Bound states of a network with eight attractive vertices and three leads

The wires are AB, AD, BC, BD, CF of length 1; FG, GH, JL of length 2; CE, DE, GI, HJ, HK of length 3. Half-infinite leads start at H, I and L. A continuous ψ has the energy ∫ψ′² + Σαψ(vertex)², with α = −1 at A, B, E, F, G, I, J and L; α = 0 at C, D, H and K. Count the levels λ = −κ² below the continuum, and bound them.

Bounds on λ and κ are rounded outwards (lower ones down, upper ones up), and for the supersolution κ coth κℓ is rounded down and κ/sinh κℓ up. Percentages and factors come from the printed bounds, and are rounded up.

For given vertex values, named after the vertices, the least energy is approached with ψ linear on the wires and nearly constant on the leads:

A² + 2B² + 7C²/3 + 7D²/3 − E²/3 + F²/2 + G²/3 + 7H²/6 − 2I²/3 − J²/6 + K²/3 − L²/2 − 2AB − 2AD − 2BC − 2BD − 2CE/3 − 2CF − 2DE/3 − FG − GH − 2GI/3 − 2HJ/3 − 2HK/3 − JL
= −(2/3)(I + G/2)² + (1/3)(K − H)² − (1/2)(L + J)² + (1/3)(J − H)² + (1/2)(H − G)² + (A − B − D)² + (B − C − 2D)² − (8/3)(D + 3C/4 + E/8)² − (7/24)(E + 2C/7)² + (20/7)(C − 7F/20)² + (3/20)(F − 10G/3)² − (5/3)G².

With five negative squares, there are exactly five negative levels.

Cutting every wire at its midpoint lowers all levels, and forcing ψ = 0 at a vertex's neighbours raises the lowest. Either way, each attractive vertex is left at the centre of a star, whose κ solves one equation.

vertex | cut star | pinned star
A | κ[2 tanh(κ/2)] = 1, κ ≤ 1.044 | unbound: Σ1/ℓ = 2 ≥ 1
B | κ[3 tanh(κ/2)] = 1, κ ≤ 0.84 | unbound: Σ1/ℓ = 3 ≥ 1
E | κ[2 tanh(3κ/2)] = 1, κ ≤ 0.661 | κ[2 coth(3κ)] = 1, κ ≥ 0.429
F | κ[tanh(κ/2) + tanh(κ)] = 1, κ ≤ 0.888 | unbound: Σ1/ℓ = 3/2 ≥ 1
G | κ[2 tanh(κ) + tanh(3κ/2)] = 1, κ ≤ 0.576 | unbound: Σ1/ℓ = 4/3 ≥ 1
I | κ[1 + tanh(3κ/2)] = 1, κ ≤ 0.587 | κ[1 + coth(3κ)] = 1, κ ≥ 0.47
J | κ[tanh(κ) + tanh(3κ/2)] = 1, κ ≤ 0.714 | κ[coth(2κ) + coth(3κ)] = 1, κ ≥ 0.323
L | κ[1 + tanh(κ)] = 1, κ ≤ 0.64 | κ[1 + coth(2κ)] = 1, κ ≥ 0.398

So −1.09 ≤ λ₁ ≤ −0.220.

For given vertex values, the least energy plus κ²∫ψ² is a quadratic form. Its matrix Q has the diagonal α + κ×(leads) + Σκ coth κℓ and the off-diagonals −κ/sinh κℓ. At κ = 0.67, (κ coth κℓ, κ/sinh κℓ) is (1.145, 0.929) for ℓ = 1; (0.768, 0.377) for ℓ = 2; (0.694, 0.183) for ℓ = 3. Rounded down and applied to (51, 40, 23, 30, 25, 28, 11, 2, 6, 5, 1, 5), Q gives

A: 1.290×51 − 0.929×(40 + 30) = 0.76
B: 2.435×40 − 0.929×(51 + 23 + 30) = 0.784
C: 2.984×23 − 0.929×(40 + 28) − 0.183×25 = 0.885
D: 2.984×30 − 0.929×(51 + 40) − 0.183×25 = 0.406
E: 0.388×25 − 0.183×(23 + 30) = 0.001
F: 0.913×28 − 0.929×23 − 0.377×11 = 0.05
G: 1.230×11 − 0.377×(28 + 2) − 0.183×6 = 1.122
H: 2.826×2 − 0.377×11 − 0.183×(5 + 1) = 0.407
I: 0.364×6 − 0.183×11 = 0.171
J: 0.462×5 − 0.183×2 − 0.377×5 = 0.059
K: 0.694×1 − 0.183×2 = 0.328
L: 0.438×5 − 0.377×5 = 0.305

Such a positive vector with no negative row (a supersolution) makes Q positive semidefinite, so λ₁ ≥ −0.4489. In general Q has one negative pivot for each level below −κ². Take the pivots from A to L.

At κ = 0.661 they are 1.28, 1.75, 2.47, 0.526, 0.241, 0.152, 0.264, 2.25, 0.186, 0.431, 0.668, 0.089, and at 0.66 the negative one is L's −0.21, so −0.4370 ≤ λ₁ ≤ −0.4356.
At κ = 0.636 they are 1.26, 1.70, 2.41, 0.341, 0.108, −0.938, 1.31, 2.60, 0.271, 0.395, 0.650, 0.00084, and at 0.635 the negative ones are F's −1.1 and L's −0.0030, so −0.4045 ≤ λ₂ ≤ −0.4032.
At κ = 0.523 they are 1.18, 1.49, 2.14, −0.604, 0.314, 0.634, 0.634, 2.06, 0.00054, −0.296, 1.01, 0.213, and at 0.522 the negative ones are D's −0.61, I's −0.0022 and L's −0.34, so −0.2736 ≤ λ₃ ≤ −0.2724.
At κ = 0.381 they are 1.10, 1.27, 1.82, −2.08, 0.0054, 0.223, −0.272, 2.67, 0.040, −0.019, 0.723, 5.89, and at 0.38 the negative ones are D's −2.1, G's −0.64, I's −0.056 and L's −6.0, so −0.14517 ≤ λ₄ ≤ −0.14440.
At κ = 0.31 they are 1.06, 1.18, 1.67, −2.94, −0.094, 0.308, −0.166, 3.05, 0.020, −0.348, 0.412, 0.0096, and at 0.309 the negative ones are D's −2.9, E's −0.095, G's −0.17, J's −0.46 and L's −0.16, so −0.09610 ≤ λ₅ ≤ −0.09548.

Against those upper bounds, κ² of the deepest cut stars overstates the binding energies by at most a factor of 2.6, 96%, a factor of 2.6, a factor of 3.6 and a factor of 4.6, and the supersolution, with κ set just above the numerical ground state's, overstates the first by at most 3.1%.

With R the inverse of the zero-energy form's matrix, changing one α by −1/Rᵥᵥ makes that form singular, and a level passes through zero.

vertex | α | Rᵥᵥ | the count becomes
A | −1 | −7/5 | 4 for α ≥ −2/7 ≈ −0.286
B | −1 | −13/20 | 4 for α ≥ 7/13 ≈ 0.538
C | 0 | 7/20 | 6 for α < −20/7 ≈ −2.86
D | 0 | −1/4 | 4 for α ≥ 4
E | −1 | −17/5 | 4 for α ≥ −12/17 ≈ −0.706
F | −1 | 0 | 5 for every α
G | −1 | −3/5 | 4 for α ≥ 2/3
H | 0 | 7/5 | 6 for α < −5/7 ≈ −0.714
I | −1 | −33/20 | 4 for α ≥ −13/33 ≈ −0.394
J | −1 | 22/5 | 6 for α < −27/22 ≈ −1.23
K | 0 | 22/5 | 6 for α < −5/22 ≈ −0.227
L | −1 | 12/5 | 6 for α < −17/12 ≈ −1.42